The Neumann gap of a polyomino of 22 squares

· · · A · · · · ·
· · · B C D E · ·
· · · · F · · · ·
· · · · G H I J K
L M · N O P · · ·
Q R S T U V · · ·

With ∂ψ/∂n = 0 on the boundary of these 22 unit squares, the continuum −∇² has λ₁ = 0. Bound λ₂. Refine the bounds with high-order elements.

Bounds are rounded outwards (lower ones down, upper ones up). Widths come from the printed bounds.

Let m be the mean of ψ on a square. Over adjacent pairs, Σ(m − m′)² ≤ ∫|∇ψ|², and the variance within the squares is at most ∫|∇ψ|²/π². Adding the variances between and within them gives 1/λ₂ ≤ 1/a + 1/π², where a is the gap of the squares' graph Laplacian.

Dropping HP, LQ, TU and UV leaves a tree. Join every pair of squares by its path. By Cauchy–Schwarz, 22/a is at most the largest total length of the paths through one link.

link | smaller side | sizes | each side's summed distances to it | total length
GO | ABCDEFGHIJK | 11, 11 | 27, 30 | 11×11 + 11×27 + 11×30 = 748
NO | LMNQRST | 7, 15 | 19, 42 | 7×15 + 15×19 + 7×42 = 684
NT | LMQRST | 6, 16 | 13, 57 | 6×16 + 16×13 + 6×57 = 646
ST | LMQRS | 5, 17 | 8, 73 | 5×17 + 17×8 + 5×73 = 586
FG | ABCDEF | 6, 16 | 11, 51 | 6×16 + 16×11 + 6×51 = 578
CF | ABCDE | 5, 17 | 6, 67 | 5×17 + 17×6 + 5×67 = 522
RS | LMQR | 4, 18 | 4, 90 | 4×18 + 18×4 + 4×90 = 504
GH | HIJK | 4, 18 | 6, 58 | 4×18 + 18×6 + 4×58 = 412
HI | IJK | 3, 19 | 3, 76 | 3×19 + 19×3 + 3×76 = 342
MR | LM | 2, 20 | 1, 109 | 2×20 + 20×1 + 2×109 = 278
IJ | JK | 2, 20 | 1, 95 | 2×20 + 20×1 + 2×95 = 250
BC | AB | 2, 20 | 1, 87 | 2×20 + 20×1 + 2×87 = 234
CD | DE | 2, 20 | 1, 87 | 2×20 + 20×1 + 2×87 = 234
OP | PV | 2, 20 | 1, 65 | 2×20 + 20×1 + 2×65 = 190
LM | L | 1, 21 | 0, 129 | 21 + 129 = 150
JK | K | 1, 21 | 0, 115 | 21 + 115 = 136
QR | Q | 1, 21 | 0, 111 | 21 + 111 = 132
AB | A | 1, 21 | 0, 107 | 21 + 107 = 128
DE | E | 1, 21 | 0, 107 | 21 + 107 = 128
PV | V | 1, 21 | 0, 85 | 21 + 85 = 106
OU | U | 1, 21 | 0, 67 | 21 + 67 = 88

So a ≥ 1/34 and λ₂ ≥ 0.0293. The full Laplacian has the diagonal (1, 2, 3, 2, 1, 2, 3, 3, 2, 2, 1, 2, 2, 2, 4, 3, 2, 3, 2, 3, 3, 2). With 0.0638 taken off it, the pivots are 0.936, 0.868, 1.78, 1.38, 0.209, 0.354, 0.115, −5.80, 2.11, 1.46, 0.252, 1.94, 1.42, 1.94, 5.47, 3.07, 1.23, 0.722, 0.551, 0.556, 0.598, 0.032. Only H's is negative, so a > 0.0638 and λ₂ ≥ 0.0633. From above, try a bilinear ψ with these corner values:

  ·   ·   · −18 −18   ·   ·   ·   ·   ·
  ·   ·   · −17 −17 −17 −18 −19   ·   ·
  ·   ·   · −17 −15 −15 −18 −19   ·   ·
  ·   ·   ·   ·  −8  −6  −4  −4  −5  −5
 23  22  22   5   1  −2  −3  −4  −5  −5
 23  22  19   9   4   1   0   ·   ·   ·
 23  22  17  11   5   2   1   ·   ·   ·

Summed from A to V, ∫|∇ψ|² = (6 + 16 + 24 + 34 + 6 + 394 + 280 + 48 + 4 + 6 + 0 + 6 + 36 + 196 + 108 + 60 + 6 + 106 + 400 + 196 + 60 + 12)/6 = 334, ∫ψ² = (11028 + 9808 + 9228 + 10420 + 12324 + 4552 + 640 + 528 + 508 + 732 + 900 + 18228 + 16272 + 910 + 90 + 66 + 18228 + 14452 + 7252 + 1990 + 354 + 42)/36 = 11546/3 and ∫ψ = −1. Without its mean, ψ gives λ₂ ≤ 0.0868. On triangles of diameter h, Crouzeix–Raviart elements with Liu's correction, and conforming linear ones, give these lower and upper bounds:

h | edges | lower | upper | width/upper | time
1 | 151 | 0.0700 | 0.0873 | 20% | 7 ms
1/2 | 566 | 0.0742 | 0.0812 | 8.6% | 20 ms
1/4 | 2188 | 0.0761 | 0.0789 | 3.5% | 30 ms
1/8 | 8600 | 0.0769 | 0.0781 | 1.5% | 0.3 s (also bounding λ₃ to λ₆)

The finest mesh also proves λ₃ ≥ ρ = 0.134. For a normalized trial state u of energy Λ < ρ and a field σ with div σ = −Λu and σ·n = 0 on the walls, let η² = ∫|σ − ∇u|². Lehmann–Goerisch gives 1/λ₂ ≤ 1/Λ + ρη²/(Λ²(ρ − Λ)).

degree | triangles | η² | lower | upper Λ | width/upper | time
2 | 88 | 0.00217 | 0.0740 | 0.0790 | 6.3% | 10 ms
3 | 280, graded | 2.8×10⁻⁵ | 0.077409 | 0.0774762 | 0.087% | 30 ms
4 | 472, graded | 7.9×10⁻⁷ | 0.0774547 | 0.0774566 | 0.0025% | 80 ms